Handy–Bessis bounds for the potential 10/r⁴ + 0.1r⁴ (four dimensions, ℓ = 3)

A particle in four dimensions has H = p² + V(r), with V = 10/r⁴ + 0.1r⁴ and ħ = 2m = 1. Its angular momentum is ℓ = 3. Bound the lowest level of this sector, E₀.

Bounds, including derived ones, are rounded outwards (lower ones down, upper ones up). Widths come from the printed numbers.

The reduced radial function u obeys −u″ + Uu = Eu, with U = 10r⁻⁴ + 15.75r⁻² + 0.1r⁴, and vanishes at the origin faster than any power. The lowest state has no node, so μₜ = ∫rᵗu dr are the moments of a positive measure. For a test function h, (H − E)h = R with
  R = −h″ + (0.1r⁴ + 15.75r⁻² + 10r⁻⁴ − E)h.
At E = E₀, ∫Ru dr = 0. Taking h = rᵗ for any integer t gives
  0.1μₜ₊₄ − Eμₜ − 0.25(2t + 7)(2t − 9)μₜ₋₂ + 10μₜ₋₄ = 0
With μ₀ = 1, in terms of E, μ₁, μ₋₁, μ₂, μ₋₂, μ₃, μ₋₃ and μ₄,
  μ₋₄ = 0.1E − 1.575μ₋₂ − 0.01μ₄
  μ₋₅ = 0.1Eμ₋₁ − 0.01μ₃ − 1.375μ₋₃
  μ₅ = 10Eμ₁ − 157.5μ₋₁ − 100μ₋₃
  μ₋₆ = (−780E − 80μ₂ + 12285μ₋₂ + 800Eμ₋₂ + 78μ₄)/8000

Their Hankel matrix must be positive, also when weighted by r. Where that fails, some h has R > 0, which the integral above forbids at E₀. At E = 7,
  h = r² − 11r + 41.08 − 61r⁻¹ + 40r⁻² − 10r⁻³ + r⁻⁴
  h″ = 2 − 122r⁻³ + 240r⁻⁴ − 120r⁻⁵ + 20r⁻⁶
  R = 0.1r⁶ − 1.1r⁵ + 4.108r⁴ − 6.1r³ − 3r² + 76r − 273.71 + 253.75r⁻¹ + 377.01r⁻² − 878.75r⁻³ + 793.8r⁻⁴ − 647.5r⁻⁵ + 395.75r⁻⁶ − 100r⁻⁷ + 10r⁻⁸
R is positive for r > 0, with minimum 0.015 at r ≈ 2.25. As h > 0 too, the local energy E + R/h exceeds E, and E₀ > 7 (Barta).
At E = 13,
  h = 0.1r³ − 1.7r² + 11.46r − 37.976 + 65.76r⁻¹ − 62.6r⁻² + 33r⁻³ − 9r⁻⁴ + r⁻⁵
  h″ = 0.6r − 3.4 + 131.52r⁻³ − 375.6r⁻⁴ + 396r⁻⁵ − 180r⁻⁶ + 30r⁻⁷
  R = 0.01r⁷ − 0.17r⁶ + 1.146r⁵ − 3.7976r⁴ + 5.276r³ + 15.84r² − 144.705r + 469.413 − 673.285r⁻¹ + 198.678r⁻² + 589.8r⁻³ − 873.11r⁻⁴ + 768.35r⁻⁵ − 587.75r⁻⁶ + 315.75r⁻⁷ − 90r⁻⁸ + 10r⁻⁹
R is positive for r > 0, with minimum 0.0035 at r ≈ 1.41. Here h changes sign at r ≈ 1.16 and 3.57. Kept only where h < 0, so that hR < 0, the test function is a trial state of energy below E, so E₀ < 13.
The table has the best bounds found as more moments are used, each with an exactly checked h. Diagonalization guides the search for E. The interval's width is relative to the first excitation energy in this sector, E₁ − E₀ ≈ 5.45.

moments | matrix size | E₀ | width | seconds
r⁻⁵ to r³ | 5 | ≥ 5.5 | — | 0.03
r⁻⁶ to r⁴ | 6 | ≥ 6.3 | — | 0.04
r⁻⁷ to r⁵ | 7 | ≥ 6.3 | — | 0.06
r⁻⁸ to r⁶ | 8 | [7.5, 54.8] | 8.7 | 0.1
r⁻⁹ to r⁷ | 9 | [8.0, 11.9] | 0.72 | 0.08
r⁻¹¹ to r⁹ | 11 | [8.38, 8.95] | 0.10 | 0.08
r⁻¹³ to r¹¹ | 13 | [8.56, 8.663] | 0.019 | 0.1
r⁻¹⁵ to r¹³ | 15 | [8.6218, 8.643] | 0.0039 | 0.2
r⁻¹⁷ to r¹⁵ | 17 | [8.6232, 8.6270] | 7.0×10⁻⁴ | 0.3
r⁻²¹ to r¹⁹ | 21 | [8.62614, 8.626249] | 2.0×10⁻⁵ | 0.4

With moments from r⁻¹¹ to r⁹: without the matrix weighted by r, only E₀ ≥ 6.5 is found.

Let E* be the lowest level for ℓ = 4. With test functions h,
  R = −h″ + (0.1r⁴ + 24.75r⁻² + 10r⁻⁴ − E)h
  0.1μₜ₊₄ − Eμₜ − 0.25(2t + 9)(2t − 11)μₜ₋₂ + 10μₜ₋₄ = 0
  μ₋₄ = 0.1E − 2.475μ₋₂ − 0.01μ₄
  μ₋₅ = 0.1Eμ₋₁ − 0.01μ₃ − 2.275μ₋₃
  μ₅ = 10Eμ₁ − 247.5μ₋₁ − 100μ₋₃
At E = 9,
  h = 0.3r² − 3.3r + 13.03 − 22.75r⁻¹ + 19r⁻² − 7r⁻³ + r⁻⁴
  h″ = 0.6 − 45.5r⁻³ + 114r⁻⁴ − 84r⁻⁵ + 20r⁻⁶
  R = 0.03r⁶ − 0.33r⁵ + 1.303r⁴ − 2.275r³ − 0.8r² + 29r − 110.345 + 123.075r⁻¹ + 154.4925r⁻² − 487.5625r⁻³ + 477.55r⁻⁴ − 316.75r⁻⁵ + 194.75r⁻⁶ − 70r⁻⁷ + 10r⁻⁸
R is positive for r > 0, with minimum 0.0090 at r ≈ 2.39. Also h > 0, so E* > 9.
Moments from r⁻²¹ to r¹⁹ put E* in [10.53466, 10.53483], and E* − E₀ in [1.908411, 1.908690].